A ladder of bounds on the lowest ¹Σ⁺, ³Σ⁺ and ³Π levels of Li₂⁴⁺ beside two charges −1 (line, R = 0.8 bohr)

Two electrons move in the continuum around fixed point charges: Li(1), Li(2), X(1) and X(2) lie on a line in that order, with spacing R, where R = 0.8. In atomic units Ĥ = h₁ + h₂ + 1/r₁₂, with h = −∇²/2 − 3/r_Li(1) − 3/r_Li(2) + 1/r_X(1) + 1/r_X(2). Energies omit the Coulomb energy among the centres, −3/0.8 + 1/0.8 + 9/0.8 − 2·3/1.6 − 3/2.4 = 3.75. The point group is C∞v, of whose rotations about the z axis only multiples of 45° are used to sort the states. In each of the sectors ¹Σ⁺ (totally symmetric), ³Σ⁺ and ³Π (transforming like x), the levels are E₀ ≤ E₁ ≤ …, with each multiplet counted once. Enclose E₀.

Bounds are rounded outwards (lower ones and ρ down, upper ones up). Percentage gaps come from the printed numbers.

The simplest bound drops the negative charges, which only repel the electrons, and unites the other centres. With the hydrogen-like g_A = −∇²/2 − 6/r_A, h ≥ (1/2)g_Li(1) + (1/2)g_Li(2), so dropping the electrons' own repulsion and filling each g's shells gives at least −36 for singlets (1s²) and −22.5 for triplets (1s 2s). The states of h below −0.89 are counted by the eigenvalues above 1 of its Birman–Schwinger kernel. Expanding that in 2024 Sturmians, with a bound on the rest, shows that eigenvalue number 14 is at most 0.969, so there are only 13: 5×σ + 3×π + δ. Gaussian orbitals |i⟩ approximate those, and 4×σ + 3×π + δ more, marked °, allow for correlation. Bounds on their residuals prove h ≥ Σ eᵢ|i⟩⟨i| − 0.89(1 − P), where P projects on all 25. These are the main ones used below, with their radius about the centre of |charge|, their mean inverse distance from each kind of centre (which shows where they sit) and their e:

orbital | √⟨r²⟩ | ⟨1/r_Li(1)⟩ | ⟨1/r_Li(2)⟩ | ⟨1/r_X(1)⟩ | ⟨1/r_X(2)⟩ | e
1σ | 0.752 | 2.57 | 2.05 | 0.81 | 0.48 | −7.781
2σ | 0.846 | 1.99 | 2.40 | 0.97 | 0.53 | −4.687
1π | 1.32 | 1.08 | 0.98 | 0.64 | 0.44 | −2.576
3σ | 1.91 | 0.96 | 0.67 | 0.49 | 0.37 | −2.101
4σ | 2.3 | 0.65 | 0.71 | 0.47 | 0.35 | −1.404
2π | 2.8 | 0.54 | 0.53 | 0.41 | 0.31 | −1.132
3π | 2.8 | 0.50 | 0.47 | 0.43 | 0.37 | −0.962
5σ | 3.7 | 0.46 | 0.37 | 0.31 | 0.25 | −0.944
4π° | 2.6 | 0.70 | 0.69 | 0.51 | 0.38 | −0.237

¹Σ⁺ has 9·10/2 (σ⊗σ) + 6·7/2 (π⊗π) + 2·3/2 (δ⊗δ) = 69 configurations. ³Σ⁺ has 9·8/2 (σ⊗σ) + 6·5/2 (π⊗π) + 2·1/2 (δ⊗δ) = 52 configurations. ³Π has 9·6 (σ⊗π) + 6·2 (π⊗δ) = 66 configurations. Without repulsion a configuration has its bare energy, the sum of its e. A state with an electron outside P is only known to lie above −7.781 − 0.89 = −8.671, a ceiling on every bound from these orbitals. Bazley's projection restores part of the repulsion: by Cauchy–Schwarz, 1/r₁₂ is at least the operator that is (Q r₁₂ Q)⁻¹ on a set Q of configurations and 0 elsewhere, so that replacement lowers every level.

Alone in Q, a configuration is lifted by 1/⟨r₁₂⟩, which is less than its true ⟨1/r₁₂⟩, while the others stay at their bare energies. The lowest few are:

sector | configuration | bare | ⟨r₁₂⟩ | bare + 1/⟨r₁₂⟩ | ⟨1/r₁₂⟩
¹Σ⁺ | (1σ)² | −7.781 − 7.781 = −15.562 | 0.7233 | −14.18 | 1.82
¹Σ⁺ | 1σ 2σ | −7.781 − 4.687 = −12.468 | 0.6806 | −11.00 | 2.01
¹Σ⁺ | 1σ 3σ | −7.781 − 2.101 = −9.882 | 1.645 | −9.27 | 0.840
¹Σ⁺ | (2σ)² | −4.687 − 4.687 = −9.374 | 0.9408 | −8.31 | 1.53
³Σ⁺ | 1σ 2σ | −7.781 − 4.687 = −12.468 | 1.027 | −11.49 | 1.11
³Σ⁺ | 1σ 3σ | −7.781 − 2.101 = −9.882 | 1.670 | −9.28 | 0.701
³Σ⁺ | 1σ 4σ | −7.781 − 1.404 = −9.185 | 2.004 | −8.69 | 0.604
³Σ⁺ | 1σ 5σ | −7.781 − 0.944 = −8.725 | 3.304 | −8.42 | 0.387
³Π | 1σ 1π | −7.781 − 2.576 = −10.357 | 1.274 | −9.57 | 0.927
³Π | 1σ 2π | −7.781 − 1.132 = −8.913 | 2.398 | −8.50 | 0.520
³Π | 1σ 3π | −7.781 − 0.962 = −8.743 | 2.655 | −8.37 | 0.471
³Π | 1σ 4π° | −7.781 − 0.237 = −8.018 | 2.242 | −7.57 | 0.649

With Q made of all configurations of the lowest orbitals (93 s in all), each sector's first two levels are bounded as follows:

orbitals | size of Q in ¹Σ⁺ | E₀ ≥ | E₁ ≥ | size of Q in ³Σ⁺ | E₀ ≥ | E₁ ≥ | size of Q in ³Π | E₀ ≥ | E₁ ≥
1 | 1 | −14.180 | −12.468 | 0 | −12.468 | −9.882 | 0 | −10.357 | −8.913
2 | 3 | −14.128 | −10.995 | 1 | −11.494 | −9.882 | 0 | −10.357 | −8.913
4 | 4 | −14.118 | −10.994 | 1 | −11.494 | −9.882 | 2 | −9.573 | −8.913
5 | 7 | −14.090 | −10.985 | 3 | −11.482 | −9.280 | 3 | −9.564 | −8.913
8 | 13 | −14.085 | −10.965 | 7 | −11.477 | −9.276 | 8 | −9.554 | −8.743
13 | 22 | −14.077 | −10.963 | 13 | −11.473 | −9.263 | 18 | −9.543 | ceiling
19 | 41 | −14.046 | −10.859 | 28 | −11.451 | −9.256 | 36 | −9.516 | ceiling
25 | 69 | −13.931 | −10.753 | 52 | −11.395 | −9.225 | 66 | −9.485 | ceiling

For a normalized ψ of K symmetrized correlated Gaussians, λ = ⟨Ĥ⟩ is an upper bound and r = (Ĥ − λ)ψ is the residual. If λ < ρ ≤ E₁, then (Ĥ − E₀)(Ĥ − ρ) ≥ 0, which gives Temple's E₀ ≥ λ − ‖r‖²/(ρ − λ). Even with half its kinetic energy, h is certified to stay above −13.4. So with T the electrons' kinetic energy and any s > 0, Ĥ + c ≥ (T + s)/2 for c = 26.8 + s/2. Dividing the product by Ĥ + c discounts the residual's short wavelengths, and gives the weighted bound E₀ ≥ λ − μ(ρ + c)/(ρ − λ) for a certified μ ≥ 2⟨r|(T + s)⁻¹|r⟩. Both norms are rounded up far enough to cover the rounding of λ.

¹Σ⁺ has ρ = −10.753, s = 5 and c = 29.3:

K | λ | ‖r‖² | μ | Temple's bound | weighted bound | seconds
4 | −13.637 | 42.5 | 0.424 | −28.4 | −16.364 | 0.2
8 | −13.785 | 24.9 | 0.129 | −22.00 | −14.575 | 0.4
16 | −13.835 | 15.4 | 0.0271 | −18.84 | −13.999 | 0.8
32 | −13.8439 | 6.56 | 0.00443 | −15.97 | −13.8705 | 1.7
64 | −13.84543 | 2.73 | 0.000519 | −14.729 | −13.84855 | 4.7
128 | −13.845605 | 1.07 | 3.05×10⁻⁵ | −14.192 | −13.845788 | 14
256 | −13.8456149 | 0.450 | 5.01×10⁻⁶ | −13.992 | −13.8456450 | 50

In the last row ρ − λ = 3.0926149, so the weighted bound subtracts 5.01×10⁻⁶·18.547/3.0926149 ≤ 0.0000301.

³Σ⁺ has ρ = −9.225, s = 5 and c = 29.3:

K | λ | ‖r‖² | μ | Temple's bound | weighted bound | seconds
4 | −11.101 | 45.9 | 0.452 | −35.6 | −15.938 | 0.1
8 | −11.288 | 37.3 | 0.177 | −29.4 | −13.011 | 0.3
16 | −11.356 | 19.4 | 0.0395 | −20.46 | −11.729 | 0.7
32 | −11.3720 | 8.62 | 0.00715 | −15.39 | −11.4389 | 1.9
64 | −11.37460 | 3.73 | 0.000876 | −13.11 | −11.38279 | 5.0
128 | −11.374894 | 1.70 | 9.56×10⁻⁵ | −12.166 | −11.375787 | 14
256 | −11.374923 | 0.524 | 1.79×10⁻⁵ | −11.619 | −11.375091 | 46

In the last row ρ − λ = 2.149923, so the weighted bound subtracts 1.79×10⁻⁵·20.075/2.149923 ≤ 0.000168.

³Π has ρ = −8.671, s = 10 and c = 31.8 (its Gaussians also reach ³Φ, which Bazley's bound puts above −8.671):

K | λ | ‖r‖² | μ | Temple's bound | weighted bound | seconds
4 | −9.293 | 24.8 | 0.306 | −49.2 | −20.672 | 0.2
8 | −9.427 | 14.5 | 0.0678 | −28.7 | −11.502 | 0.5
16 | −9.467 | 7.81 | 0.0132 | −19.28 | −9.851 | 1.3
32 | −9.4730 | 4.42 | 0.00239 | −14.99 | −9.5420 | 2.9
64 | −9.4740 | 1.86 | 0.000406 | −11.80 | −9.4857 | 7.1
128 | −9.47419 | 0.816 | 7.68×10⁻⁵ | −10.50 | −9.47641 | 22
256 | −9.474220 | 0.405 | 1.95×10⁻⁵ | −9.979 | −9.474782 | 88

In the last row ρ − λ = 0.803220, so the weighted bound subtracts 1.95×10⁻⁵·23.129/0.803220 ≤ 0.000562.

Here are the lower bounds together. In brackets is each one's gap to the best upper bound, relative to the ionization energy (the ion's ground energy, from a separate trial function, less this level's upper bound: −7.780 + 13.845 = 6.065 for ¹Σ⁺, −7.780 + 11.374 = 3.594 for ³Σ⁺, −7.780 + 9.474 = 1.694 for ³Π).

method | ¹Σ⁺ | ³Σ⁺ | ³Π
united positive centres | −36 (365%) | −22.5 (310%) | −22.5 (769%)
bare | −15.562 (28%) | −12.468 (30%) | −10.357 (52%)
Bazley, one configuration | −14.180 (5.5%) | −11.494 (3.3%) | −9.573 (5.8%)
Bazley, 25 orbitals | −13.931 (1.4%) | −11.395 (0.56%) | −9.485 (0.64%)
Temple | −13.992 (2.4%) | −11.619 (6.8%) | −9.979 (30%)
weighted | −13.8456450 (0.00050%) | −11.375091 (0.0047%) | −9.474782 (0.033%)
E₀ ∈ | [−13.8456450, −13.8456149] | [−11.375091, −11.374923] | [−9.474782, −9.474220]

³Σ⁺ − ¹Σ⁺ is in [2.4705239, 2.4707220], and the first row whose bound on ³Σ⁺ proves that order is "bare". ³Π − ¹Σ⁺ is in [4.3708329, 4.3714250], and the first row whose bound on ³Π proves that order is "bare". The lowest triplet is ³Σ⁺, as the same methods give ³Π ≥ −9.474782 and at least −8.671 in every other sector. The last trial functions have these means, which are not bounds (Σ runs over the electrons, and equivalent centres are averaged):

state | kinetic energy | r₁₂ | 1/r₁₂ | Σ1/r_Li(1) | Σ1/r_Li(2) | Σ1/r_X(1) | Σ1/r_X(2)
¹Σ⁺ | 8.813 | 0.798 | 1.613 | 4.874 | 4.086 | 1.631 | 0.976
³Σ⁺ | 11.175 | 1.07 | 1.068 | 4.443 | 4.359 | 1.772 | 1.015
³Π | 6.648 | 1.43 | 0.833 | 3.497 | 2.927 | 1.408 | 0.907